At which order in the interaction does each density-matrix bound fail? Fluorine azide (FNNN) with N2–N3 at 2.3 Å, (8e, 8o)

The model geometry is planar Cs, with these bond lengths in Å: N1–F 1.35; N1–N2 1.24; N2–N3 1.13. Angles: N1–N2–N3 180°, F–N1–N2 113°. From there N2–N3 is set to 2.3 Å, the pieces moving rigidly. H is the Coulomb Hamiltonian of 8 electrons in the 8 active orbitals of a ¹A′ CASSCF/def2-SVP solution, with 11 inner orbitals (9 a′, 2 a″) kept full. The orbitals listed are the canonical Hartree–Fock orbitals of this H. This finite model is defined by its integrals in double precision, and its lower bounds say nothing about the continuum.

Orbitals (Cs labels; main atomic weights):
1 (a′): σ(N1–F); F 2p 51%, N1 2p 31%
2 (a′): on N2; N2 2s 50%, N2 2p 35%
3 (a″): N3 2pπ
4 (a′): in-plane π(N2–N3); N2 2p 49%, N3 2p 42%
5 (a′): in-plane π*(N2–N3); N3 2p 58%, N2 2p 35%
6 (a′): N3 2p
7 (a″): π*(N1–N2); N2 2p 44%, N1 2p 37%, non-valence 17%
8 (a′): σ*(N1–F); N1 2p 48%, F 2p 26%

The determinant Φ with occupations |22220000⟩ lies at −262.0200 hartree. E is H's lowest singlet eigenvalue, in millihartree (mEh) from there, and −E will be called the correlation energy. Now let F be Φ's Fock operator and H(λ) = F + λ(H − F), with integrals again in double precision. E(λ) is its lowest singlet eigenvalue minus ⟨Φ|H(λ)|Φ⟩. How do the lower bounds on E(λ)/λ² depend on λ?

Energy bounds are rounded outwards (lower ones down, upper ones up). The gaps and percentages that follow come from the printed numbers.

⟨H⟩ is linear in the one- and two-electron density matrices (the moments), so its minimum under conditions that every state obeys is a lower bound, here certified in interval arithmetic. The minimizing moments are called the optimum. With annihilators a, occupations n = a†a and their total N, ⟨B†B⟩ ≥ 0 for any linear combination B of monomials aa (D), a†a† (Q) or a†a (G). For aaa (T1) or a†aa (T2), the three-electron terms cancel in ⟨B†B + BB†⟩ ≥ 0. The moments are spin-invariant, and obey the sum rules ⟨X(N − 8)⟩ = ⟨XS_z⟩ = 0 for X = 1 or a†a.

The orbital energies are −894, −728, −505, −347, −101, 29, 470, 509 mEh. As λ → 0, E/λ² tends to the MP2 energy. In it, moving electrons i,j → a,b gives −c(x² + y² − xy)/Δ, with the repulsion integrals x = (i,a|j,b) and y = (i,b|j,a), the rise Δ in orbital energies, and c = 1, 2 or 4 orderings of the indices. The largest terms are:
4,4 → 5,5: (4,5|4,5) = 216, so −216²/492 = −94.8
1,1 → 8,8: (1,8|1,8) = 192, so −192²/2806 = −13.1
2,4 → 5,6: (2,5|4,6) = −9 and (2,6|4,5) = −56, so −4×(9² + 56² − 9×56)/1003 = −10.8
2,2 → 7,7: (2,7|2,7) = 98, so −98²/2396 = −4.0
1,2 → 8,8: (1,8|2,8) = 56, so −2×56²/2640 = −2.4
1,4 → 5,8: (1,5|4,8) = 28 and (1,8|4,5) = 0, so −4×(28² + 0² − 28×0)/1649 = −1.9
1,1 → 5,8: (1,5|1,8) = 40, so −2×40²/2196 = −1.5
From unrounded integrals, all terms add up to −143.28 (uncertified).

Bounds on E/λ², from above by the numerically exact full-CI state Ψ, with each gap as a share of that correlation energy. Pauli caps each spin orbital at one electron, and – was not solved. At λ = 2, the lowest state is no longer one that resembles Φ.
λ | weight of Φ | upper | D+Pauli | DQ | DG | DQG | DQG+T1 | DQG+T1+T2
1/32 | 0.99977 | −145.766 | −79045 (54127%) | −287.9 (98%) | −155.11 (6.4%) | −152.54 (4.6%) | −147.073 (0.90%) | –
1/16 | 0.99905 | −148.363 | −41019 (27548%) | −289.0 (95%) | −158.05 (6.5%) | −155.26 (4.6%) | −149.695 (0.90%) | –
1/8 | 0.9958 | −153.8850 | −22063 (14237%) | −292.9 (90%) | −164.34 (6.8%) | −161.06 (4.7%) | −155.301 (0.92%) | −153.8889 (0.0025%)
1/4 | 0.9802 | −166.1863 | −12381 (7350%) | −311.1 (87%) | −178.52 (7.4%) | −174.05 (4.7%) | −167.927 (1.0%) | −166.2029 (0.010%)
1/2 | 0.8934 | −194.2968 | −6929 (3466%) | −640 (229%) | −211.56 (8.9%) | −203.59 (4.8%) | −197.05 (1.4%) | −194.3763 (0.041%)
1 | 0.406 | −253.758 | −3825 (1407%) | −2306 (809%) | −285.4 (12%) | −262.86 (3.6%) | −256.89 (1.2%) | −254.191 (0.17%)
2 | 0.001 | −496.06 | −2435 (391%) | −1999 (303%) | −527.5 (6.3%) | −516.2 (4.1%) | −502.74 (1.3%) | −499.81 (0.76%)
−1/2 | 0.9621 | −118.0270 | −11014 (9232%) | −1370 (1061%) | −130.23 (10%) | −128.60 (9.0%) | −120.83 (2.4%) | −118.1707 (0.12%)
−1 | 0.035 | −375.809 | −6841 (1720%) | −4066 (982%) | −467.4 (24%) | −389.92 (3.8%) | −378.31 (0.67%) | −376.049 (0.064%)
seconds at λ = 1 | – | – | 0.3 | 0.3 | 0.4 | 0.5 | 1.1 | 6.6

If a gap in E goes as λᵖ, then doubling λ multiplies the gap in E/λ² by 2ᵖ⁻².
conditions | λ | p
D+Pauli | 1/32 to 1/16 | 2 + log₂(40870.637/78899.234) = 1.1
DQ | 1/32 to 1/16 | 2 + log₂(140.637/142.134) = 2.0
DG | 1/32 to 1/16 | 2 + log₂(9.687/9.344) = 2.1
DQG | 1/32 to 1/16 | 2 + log₂(6.897/6.774) = 2.0
DQG+T1 | 1/32 to 1/16 | 2 + log₂(1.332/1.307) = 2.0
DQG+T1+T2 | 1/8 to 1/4 | 2 + log₂(0.0166/0.0039) = 4.1
To judge by these couplings: D+Pauli fails already at first order; DQ, DG, DQG and DQG+T1 get the second-order (MP2) term wrong; DQG+T1+T2 has an error that falls much faster than λ².

An eigenvalue is the least value of a condition's mean square over B with coefficients of norm 1. These are uncertified, like the moments below (– if above −10⁻⁵).
λ | 1/8 | 1/4 | 1/2 | 1 | 2 | −1/2 | −1
G at the DQ optimum | −0.014 | −0.060 | −1.2 | −3.0 | −3.0 | −3.0 | −3.0
T1 at the DQG optimum | −0.00009 | −0.00038 | −0.0019 | −0.058 | −0.11 | −0.0023 | −0.020
T2 at the DQG optimum | −0.00014 | −0.00069 | −0.0032 | −0.057 | −0.15 | −0.0037 | −0.033

At λ = 1/4, the DQ optimum violates G, for example on orbitals 2 [on N2], 4 [in-plane π(N2–N3)], 5 [in-plane π*(N2–N3)] and 6 [N3 2p]. Take B₁ = a†₅↑a₄↑, B₂ = a†₄↓a₅↓ and B₃ = a†₂↑a₆↑.
rounded mean of | Ψ | DQ
B₁†B₁ = n₄↑(1−n₅↑) = n₄↑ − n₄↑n₅↑ | 0.981 | 0.983
B₂†B₂ = (1−n₄↓)n₅↓ = n₅↓ − n₄↓n₅↓ | 0.018 | 0.017
B₃†B₃ = (1−n₂↑)n₆↑ = n₆↑ − n₂↑n₆↑ | 0.000 | 0.002
B₁†B₂ = a†₄↑a₅↑a†₄↓a₅↓ = a†₄↑a†₄↓a₅↓a₅↑ | −0.131 | −0.132
B₁†B₃ = a†₄↑a₅↑a†₂↑a₆↑ = −a†₂↑a†₄↑a₆↑a₅↑ | 0.010 | 0.057
B₂†B₃ = a†₅↓a₄↓a†₂↑a₆↑ = −a†₂↑a†₅↓a₆↑a₄↓ | −0.001 | 0.000
For B = B₁ + 4B₂ − 4B₃, the last column gives ⟨B†B⟩ = 0.983 + 16×0.017 + 16×0.002 − 8×0.132 − 8×0.057 − 32×0.000 = −0.225, against 0.173 in Ψ.

At λ = 1/4, the DQG optimum violates T1, for example on orbitals 2 [on N2], 3 [N3 2pπ] and 6 [N3 2p]. Take B₁ = a₃↓a₃↑a₂↑ and B₂ = a₆↓a₆↑a₂↑ (braces are anticommutators).
rounded mean of | Ψ | DQG
{B₁†, B₁} = n₂↑n₃↑n₃↓ + (1−n₂↑)(1−n₃↑)(1−n₃↓) = 1 − n₂↑ − n₃↑ − n₃↓ + n₂↑n₃↑ + n₂↑n₃↓ + n₃↑n₃↓ | 0.99917 | 0.99950
{B₂†, B₂} = n₂↑n₆↑n₆↓ + (1−n₂↑)(1−n₆↑)(1−n₆↓) | 0.00045 | 0.00011
{B₁†, B₂} = [n₂↑ + (1−n₂↑)]a†₃↑a†₃↓a₆↓a₆↑ = a†₃↑a†₃↓a₆↓a₆↑ | −0.01058 | −0.01592
In the last column the cross term's size exceeds the Cauchy–Schwarz limit √(0.99950×0.00011) = 0.01049. For B = B₁ + 43B₂, ⟨B†B + BB†⟩ = 0.99950 + 1849×0.00011 − 86×0.01592 = −0.16623, against 0.92134 in Ψ.

At λ = 1/4, the DQG optimum violates T2, for example on orbitals 3 [N3 2pπ], 6 [N3 2p] and 7 [π*(N1–N2)]. Take B₁ = a†₃↓a₇↑a₆↑ and B₂ = a†₆↓a₇↑a₃↑.
rounded mean of | Ψ | DQG
{B₁†, B₁} = (1−n₃↓)n₆↑n₇↑ + n₃↓(1−n₆↑)(1−n₇↑) = n₃↓ − n₃↓n₆↑ − n₃↓n₇↑ + n₆↑n₇↑ | 0.99926 | 0.99953
{B₂†, B₂} = n₃↑(1−n₆↓)n₇↑ + (1−n₃↑)n₆↓(1−n₇↑) | 0.00027 | 0.00006
{B₁†, B₂} = −[n₇↑ + (1−n₇↑)]a†₆↑a†₆↓a₃↓a₃↑ = −a†₆↑a†₆↓a₃↓a₃↑ | 0.01058 | 0.01592
In the last column the cross term's size exceeds the Cauchy–Schwarz limit √(0.99953×0.00006) = 0.00774. For B = B₁ − 41B₂, ⟨B†B + BB†⟩ = 0.99953 + 1681×0.00006 − 82×0.01592 = −0.20505, against 0.58557 in Ψ.

At λ = 2, the DQ optimum violates G, for example on orbitals 3 [N3 2pπ], 4 [in-plane π(N2–N3)] and 7 [π*(N1–N2)]. Take B₁ = a†₇↓a₄↓ and B₂ = a†₃↑a₄↑.
rounded mean of | Ψ | DQ
B₁†B₁ = n₄↓(1−n₇↓) = n₄↓ − n₄↓n₇↓ | 0.311 | −0.032
B₂†B₂ = (1−n₃↑)n₄↑ = n₄↑ − n₃↑n₄↑ | 0.349 | −0.249
B₁†B₂ = a†₄↓a₇↓a†₃↑a₄↑ = a†₃↑a†₄↓a₇↓a₄↑ | 0.000 | −0.874
The last column's −0.249 for B₂ is already impossible, and the cross term makes it worse. For B = B₁ + B₂, ⟨B†B⟩ = −0.032 − 0.249 − 2×0.874 = −2.029, against 0.660 in Ψ.

At λ = −1, the DG optimum violates Q, for example on orbitals 2 [on N2] and 6 [N3 2p]. For B = a†₂↑a†₆↑, B†B = (1−n₂↑)(1−n₆↑) = 1 − n₂↑ − n₆↑ + n₂↑n₆↑ has the mean 0.001 in Ψ, but −0.091 in that optimum.

The DQ gap is 65 times the DG gap with repulsion (λ = 1), and 40 times it with attraction (λ = −1).